Three proposed lower bounds for Nd²¹⁺

In atomic units and in the continuum, 39 electrons around a fixed charge 60 have H = Σ (pᵢ²/2 − 60/rᵢ) + Σ 1/rᵢⱼ, with 741 pairs. E is the lowest energy.
Test these claims.
(a) The shells hold 2, 8, 18, 11. Drop the repulsion within each shell, and let the lower shells screen the nucleus: E ≥ −2·60²/2 − 8·58²/8 − 18·50²/18 − 11·32²/32.
(b) Bazley's projection gives a pair a repulsion of at least 192/7, from ⟨r₁₂⟩ = 7/192. With 741 pairs added to the bare shells, E ≥ −1800·(2 + 8/4 + 18/9 + 11/16) + 741·192/7.
(c) The shells hold 2, 8, 18, 11. Each electron is screened by those in lower shells and by half of the others in its own, so E ≥ −2·59.5²/2 − 8·54.5²/8 − 18·41.5²/18 − 11·27²/32.

Final and intermediate bounds are rounded outwards (lower ones down, upper ones up) unless marked otherwise. The gap comes from the printed bounds.

1. A trial state. For this bound, take the filling 1s² 2p⁶ 2s² 3d¹⁰ 3s² 3p⁶ 4f¹¹, which needn't be the atom's own. Average over determinants and drop exchange. By Newton's theorem each pair repels by at most ⟨1/r⟩ of its later member, so each subshell sees a point charge Z* and can be hydrogenic. Within a nodeless one there is a further factor 1 − C(4n, 2n)/16ⁿ, at most 5/8 for 1s, 0.73 for 2p, 0.78 for 3d and 0.81 for 4f. Some combination of hydrogenic 2p and 3p is orthogonal to the 2p already chosen, and serves as 3p with energy at most −Z*²/18; likewise for 2s and 3s.
1s²: Z* = 60 − 5/16 = 59.6875, energy −2·59.6875²/2 ≤ −3562
2p⁶: Z* = 60 − 2 − 2.5·0.73 = 56.175, energy −6·56.175²/8 ≤ −2366
2s²: Z* = 60 − 8 − 0.5 = 51.5, energy −2·51.5²/8 ≤ −663
3d¹⁰: Z* = 60 − 10 − 4.5·0.78 = 46.49, energy −10·46.49²/18 ≤ −1200
3s²: Z* = 60 − 20 − 0.5 = 39.5, energy −2·39.5²/18 ≤ −173
3p⁶: Z* = 60 − 22 − 2.5 = 35.5, energy −6·35.5²/18 ≤ −420
4f¹¹: Z* = 60 − 28 − 5·0.81 = 27.95, energy −11·27.95²/32 ≤ −268
The sum gives E ≤ −8652.

2. A bound that holds. Without repulsion the levels −1800/n² fill as 2, 8, 18, 11, so E ≥ −1800·(2 + 8/4 + 18/9 + 11/16) = −24075/2 ≥ −12038.

3. The claims.
(a) comes to −9816, which the bounds here don't decide. The argument fails. A point charge at the nucleus can repel more than the electron that it stands for: 1/r₁₂ ≥ 1/r₂ fails whenever electron 1 is on the far side.
(b) comes to 8287 (rounded down), and is false: the trial state lies at least 16939 below it. The projection only counts pairs with both electrons in 1s, and at most one of the 741 is there.
(c) comes to −8484 (rounded down), and is false: the trial state lies at least 168 below it. Newton's theorem makes that the most screening, not the least, so the number is an upper bound.

Result: −12038 ≤ E ≤ −8652. The gap is 39.1% of the trial state's total binding, 8652.